Mean-field theory and entanglement in the XXZ model on a star with three arms

Each site has a spin ½ with Pauli matrices X, Y, Z, and a string is a product of these. Is the lowest energy of a product of single-site states also a lower bound on the lowest eigenvalue E₀?
  (a) H = X₁X₂ + Y₁Y₂ + X₁X₃ + Y₁Y₃ + X₁X₄ + Y₁Y₄ + 3Z₁Z₂ + 3Z₁Z₃ + 3Z₁Z₄
  (b) H = 2X₁X₂ + 2Y₁Y₂ + 2X₁X₃ + 2Y₁Y₃ + 2X₁X₄ + 2Y₁Y₄ + 3Z₁Z₂ + 3Z₁Z₃ + 3Z₁Z₄

Bounds are rounded outwards (lower ones down, upper ones up). Percentages come from the rounded numbers as printed.

(a) Such a product, with Bloch vectors (xᵢ, yᵢ, zᵢ), has the energy E = x₁x₂ + y₁y₂ + x₁x₃ + y₁y₃ + x₁x₄ + y₁y₄ + 3z₁z₂ + 3z₁z₃ + 3z₁z₄. Each vector has length at most 1, so with one Lagrange multiplier for each site,
  L = 9(x₁² + y₁² + z₁²) + 3(x₂² + y₂² + z₂²) + 3(x₃² + y₃² + z₃²) + 3(x₄² + y₄² + z₄²) ≤ 18,
and completing the squares gives
  2E + L = 3(z₁ + z₂)² + 3(z₁ + z₃)² + 3(z₁ + z₄)² + (1/3)(x₁ + 3x₂)² + (1/3)(x₁ + 3x₃)² + (1/3)(x₁ + 3x₄)² + 8x₁² + (1/3)(y₁ + 3y₂)² + (1/3)(y₁ + 3y₃)² + (1/3)(y₁ + 3y₄)² + 8y₁².
So every product of single-site states, and every mixture of them, has E ≥ −9.

Now allow entanglement, and start from the uniform mixture with Z₁Z₂ = Z₁Z₃ = Z₁Z₄ = −1. With c = cos θ and s = sin θ, U = exp(iθG/2) has U†PU = cP + i·sPG if P anticommutes with G. Apply U in turn for
  G = X₁Y₃Z₄, c₁ = 24/25, s₁ = 7/25
  G = X₁Z₃Y₄, c₂ = 24/25, s₂ = 7/25
  G = X₁Y₂Z₃, c₃ = 24/25, s₃ = 7/25
Only products of the fixed strings have nonzero means in the starting state, so ⟨X₁X₂⟩ = −c₁s₃ = −168/625, ⟨Y₁Y₂⟩ = −c₂s₃ = −168/625, ⟨X₁X₃⟩ = −s₁c₂c₃ = −4032/15625, ⟨Y₁Y₃⟩ = −s₁ = −7/25, ⟨X₁X₄⟩ = −c₁s₂ = −168/625, ⟨Y₁Y₄⟩ = −s₂c₃ = −168/625, ⟨Z₁Z₂⟩ = −c₁c₂ = −576/625, ⟨Z₁Z₃⟩ = −c₂c₃ = −576/625, ⟨Z₁Z₄⟩ = −c₁c₃ = −576/625. This gives ⟨H⟩ = −168/625 − 168/625 − 4032/15625 − 7/25 − 168/625 − 168/625 + 3·(−576/625) + 3·(−576/625) + 3·(−576/625) ≤ −9.9076. That is 10% deeper than the bound on products. So mean-field theory gives no lower bound, and every ground state is entangled.

On any set of mutually anticommuting strings P, Σ⟨P⟩² ≤ 1, because the operator Σ⟨P⟩P has the mean Σ⟨P⟩² and squares to that same number. These inequalities can be added with weights. The weighted sets
  1 × {Y₁Y₂, X₁X₄, Z₁Z₃}
  1 × {X₁X₂, Y₁Y₃, Z₁Z₄}
  1 × {X₁X₃, Y₁Y₄, Z₁Z₂}
add up to ⟨X₁X₂⟩² + ⟨Y₁Y₂⟩² + ⟨X₁X₃⟩² + ⟨Y₁Y₃⟩² + ⟨X₁X₄⟩² + ⟨Y₁Y₄⟩² + ⟨Z₁Z₂⟩² + ⟨Z₁Z₃⟩² + ⟨Z₁Z₄⟩² ≤ 3. By Cauchy–Schwarz, with each squared coupling divided by its coefficient in that sum,
  ⟨H⟩² ≤ 3·(1 + 1 + 1 + 1 + 1 + 1 + 9 + 9 + 9) = 99,
so all states have ⟨H⟩ ≥ −3√11 ≥ −9.9499.

Hence −9.9499 ≤ E₀ ≤ −9.9076, a gap of 0.43% of the trial energy's depth below the spectrum's mean (at 0). Numerically (uncertified) E₀ ≈ −9.9282, so the lower bound has 51% of the slack.

(b) Here E = 2x₁x₂ + 2y₁y₂ + 2x₁x₃ + 2y₁y₃ + 2x₁x₄ + 2y₁y₄ + 3z₁z₂ + 3z₁z₃ + 3z₁z₄. With
  L = 9(x₁² + y₁² + z₁²) + 3(x₂² + y₂² + z₂²) + 3(x₃² + y₃² + z₃²) + 3(x₄² + y₄² + z₄²) ≤ 18,
we have
  2E + L = 3(z₁ + z₂)² + 3(z₁ + z₃)² + 3(z₁ + z₄)² + (1/3)(2x₁ + 3x₂)² + (1/3)(2x₁ + 3x₃)² + (1/3)(2x₁ + 3x₄)² + 5x₁² + (1/3)(2y₁ + 3y₂)² + (1/3)(2y₁ + 3y₃)² + (1/3)(2y₁ + 3y₄)² + 5y₁².
So every product of single-site states has E ≥ −9.

Now allow entanglement, and start from the uniform mixture with Z₁Z₂ = Z₁Z₃ = Z₁Z₄ = −1. Apply U in turn for
  G = X₁Y₃Z₄, c₁ = 4/5, s₁ = 3/5
  G = X₁Z₃Y₄, c₂ = 15/17, s₂ = 8/17
  G = X₁Y₂Z₄, c₃ = 15/17, s₃ = 8/17
Then ⟨X₁X₂⟩ = −c₂s₃ = −120/289, ⟨Y₁Y₂⟩ = −c₁s₃ = −32/85, ⟨X₁X₃⟩ = −s₁c₂ = −9/17, ⟨Y₁Y₃⟩ = −s₁c₃ = −9/17, ⟨X₁X₄⟩ = −c₁s₂c₃ = −96/289, ⟨Y₁Y₄⟩ = −s₂ = −8/17, ⟨Z₁Z₂⟩ = −c₁c₂ = −12/17, ⟨Z₁Z₃⟩ = −c₂c₃ = −225/289, ⟨Z₁Z₄⟩ = −c₁c₃ = −12/17. This gives ⟨H⟩ = 2·(−120/289) + 2·(−32/85) + 2·(−9/17) + 2·(−9/17) + 2·(−96/289) + 2·(−8/17) + 3·(−12/17) + 3·(−225/289) + 3·(−12/17) ≤ −11.8775. That is 32% deeper than the bound on products, so the ground state is entangled.

The weighted sets
  1 × {Y₁Y₂, X₁X₄, Z₁Z₃}
  1 × {X₁X₂, Y₁Y₃, Z₁Z₄}
  1 × {X₁X₃, Y₁Y₄, Z₁Z₂}
add up to ⟨X₁X₂⟩² + ⟨Y₁Y₂⟩² + ⟨X₁X₃⟩² + ⟨Y₁Y₃⟩² + ⟨X₁X₄⟩² + ⟨Y₁Y₄⟩² + ⟨Z₁Z₂⟩² + ⟨Z₁Z₃⟩² + ⟨Z₁Z₄⟩² ≤ 3. By Cauchy–Schwarz,
  ⟨H⟩² ≤ 3·(4 + 4 + 4 + 4 + 4 + 4 + 9 + 9 + 9) = 153,
so all states have ⟨H⟩ ≥ −3√17 ≥ −12.3694.

Hence −12.3694 ≤ E₀ ≤ −11.8775, a gap of 4.1% of the trial energy's depth below the spectrum's mean (at 0). Numerically E₀ ≈ −12.1652, so the upper bound has 58% of the slack.